Casimir inequalities for the spin-3/2 Heisenberg chain of linked isosceles triangles

Each cell n ∈ ℤ has spins aₙ, bₙ and cₙ of length 3/2 (ħ = 1), and

H = Σₙ [2 (aₙ·bₙ + bₙ·cₙ) + aₙ·cₙ + 3 cₙ·aₙ₊₁].

Bound the ground-state energy per cell, e, in exact rationals by adding angular momenta.

Bounds and percentage ranges are rounded outwards (lower ends down, upper ends up), but a fraction's decimal after ≈ is rounded to the nearest. The gap and percentages come from the printed bounds.

Averaged over n, let x = ⟨aₙ·bₙ + bₙ·cₙ⟩/2, y = ⟨aₙ·cₙ⟩ and z = ⟨cₙ·aₙ₊₁⟩, so that e = 4x + y + 3z. A block here is two groups of spins, with one coupling inside each and one between them. The pairs in a group of total length A add up to [A(A + 1) − Σs(s + 1)]/2, and groups of lengths A ≥ B have a scalar product in [−B(A + 1), AB]. A block's lowest level, averaged over its images under the lattice's symmetries, is a linear inequality on the means, and a linear program combines these.

Single bonds give x ≥ −15/4, y ≥ −15/4 and z ≥ −15/4, so e ≥ −15 − 15/4 − 45/4 = −30.

Blocks of three spins:
- With a₁ + c₁ of length 0, 1, 2 or 3, 2 b₁·(a₁ + c₁) + a₁·c₁ is at least 0 − 15/4 = −15/4, −5 − 11/4 = −31/4, −9 − 3/4 = −39/4 or −12 + 9/4 = −39/4, so 4x + y ≥ −39/4 (the last optimum had −75/4).
Then e = (4x + y) + 3z ≥ −39/4 − 45/4 = −21. An optimal point is x = −9/4, y = −3/4, z = −15/4. Such blocks of four, five or six gain nothing in x, y and z alone.

Bring in the uncoupled p = ⟨bₙ·aₙ₊₁ + cₙ·bₙ₊₁⟩/2 and q = ⟨aₙ·aₙ₊₁ + cₙ·cₙ₊₁⟩/2, which must cancel in the end:
- With a₁ + b₁ + a₂ of length ½, 3/2, 5/2, 7/2 or 9/2, 7 c₁·(a₁ + b₁ + a₂) + 3 (a₁·b₁ + a₁·a₂ + b₁·a₂) is at least −49/2, −75/2, −81/2, −81/2 or −75/2, so 10x + 7y + 7z + 3p + 3q ≥ −81/2.
- c₁·(b₁ + a₂) ≥ −3/2×(3 + 1), so x + z ≥ −6.
- With a₁ + b₁ of length 0, 1, 2 or 3, −4 a₂·(a₁ + b₁) + 3 a₁·b₁ is at least 0 − 45/4 = −45/4, −6 − 33/4 = −57/4, −12 − 9/4 = −57/4 or −18 + 27/4 = −45/4, so 3x − 4p − 4q ≥ −57/4.
Then e = (1/13)(4x + y) + (12/91)(10x + 7y + 7z + 3p + 3q) + (27/13)(x + z) + (9/91)(3x − 4p − 4q) ≥ −3/4 − 486/91 − 162/13 − 513/364 = −519/26 ≈ −19.9615. An optimal point is x = −135/52, y = 33/52, z = −177/52, p = 9/4, q = −33/52.

Bring in the uncoupled r = ⟨cₙ·aₙ₊₂⟩, which must cancel in the end:
- With b₁ + a₂ of length 0, 1, 2 or 3, 2 c₁·(b₁ + a₂) + b₁·a₂ is at least 0 − 15/4 = −15/4, −5 − 11/4 = −31/4, −9 − 3/4 = −39/4 or −12 + 9/4 = −39/4, so 2x + 2z + p ≥ −39/4.
- With c₁ + a₂ + b₂ of length ½, 3/2, 5/2, 7/2 or 9/2, −a₃·(c₁ + a₂ + b₂) + c₁·a₂ + c₁·b₂ + a₂·b₂ is at least −6, −6, −5, −3 or 0, so x + z − q − r ≥ −6.
- With c₁ + a₃ of length 0, 1, 2 or 3, −2 b₂·(c₁ + a₃) + c₁·a₃ is at least 0 − 15/4 = −15/4, −3 − 11/4 = −23/4, −6 − 3/4 = −27/4 or −9 + 9/4 = −27/4, so −4p + r ≥ −27/4.
Then e = (13/88)(4x + y) + (75/616)(10x + 7y + 7z + 3p + 3q) + (81/88)(2x + 2z + p) + (27/88)(x + z − q − r) + (9/616)(3x − 4p − 4q) + (27/88)(−4p + r) ≥ −507/352 − 6075/1232 − 3159/352 − 81/44 − 513/2464 − 729/352 = −1713/88 ≈ −19.4659. An optimal point is x = −111/44, y = 15/44, z = −285/88, p = 39/22, q = −9/88, r = 15/44.

All two-group blocks of up to six among seven consecutive spins (ordered a₁, b₁, c₁, a₂, …), with 12 unknowns, stay at −1713/88. The uncoupled p, q and r were picked with hindsight, by trying subsets of the means in this program's certificate.

From above, take products of blocks in which two groups at full length are coupled to their least total spin. The projection theorem gives the moments, and a bond between blocks has their product. Periods of 1, 2 and 3 cells were searched.
- Single spins, repeated every two cells: point a₁, c₁, b₂ up and b₁, a₂, c₂ down. Then x = −9/4, y = 9/4 and z = −9/4, so e ≤ −27/2 = −13.5.
- Pairs: nothing lower was found.
- Up to five spins, repeated every two cells: couple c₁ + b₂ (spin 3) with a₂ to total spin 3/2, pointing down, so that, for example, ⟨c₁·a₂⟩ = −3, ⟨cᶻ₁⟩ = −6/5 and ⟨aᶻ₂⟩ = 9/10; likewise c₂ + b₃ with a₃, pointing up. Then x = (−2×3 − 2×36/25)/4 = −111/50, y = 27/25 and z = −3, so e ≤ −84/5 = −16.8.

Numerically, locally translation-invariant density matrices on 6 spins certify e ≥ −18.687 (1 s for the best cluster tried), and a matrix-product state of bond dimension 32 certifies e ≤ −18.388 (3 s). The gap between the rational bounds −1713/88 and −84/5 is 2.666, about 14% of |e| ≈ 18.388. By the numerical bounds, the rational lower bound's own error is 29 to 41% of that gap.

The matrix-product state has x = −2.5426, y = 1.1986, z = −3.1389, p = 1.7794, q = −0.9437 and r = 0.7981 (uncertified). Its excess over −1713/88, which includes its own error, is the sum of each inequality's slack times its multiplier:

inequality | slack | multiplier | product
4x + y ≥ −39/4 | 0.7782 | 13/88 | 0.1150
10x + 7y + 7z + 3p + 3q ≥ −81/2 | 3.9990 | 75/616 | 0.4869
2x + 2z + p ≥ −39/4 | 0.1664 | 81/88 | 0.1532
x + z − q − r ≥ −6 | 0.4641 | 27/88 | 0.1424
3x − 4p − 4q ≥ −57/4 | 3.2794 | 9/616 | 0.0479
−4p + r ≥ −27/4 | 0.4305 | 27/88 | 0.1321

These products, from the rounded means, add up to 1.0775.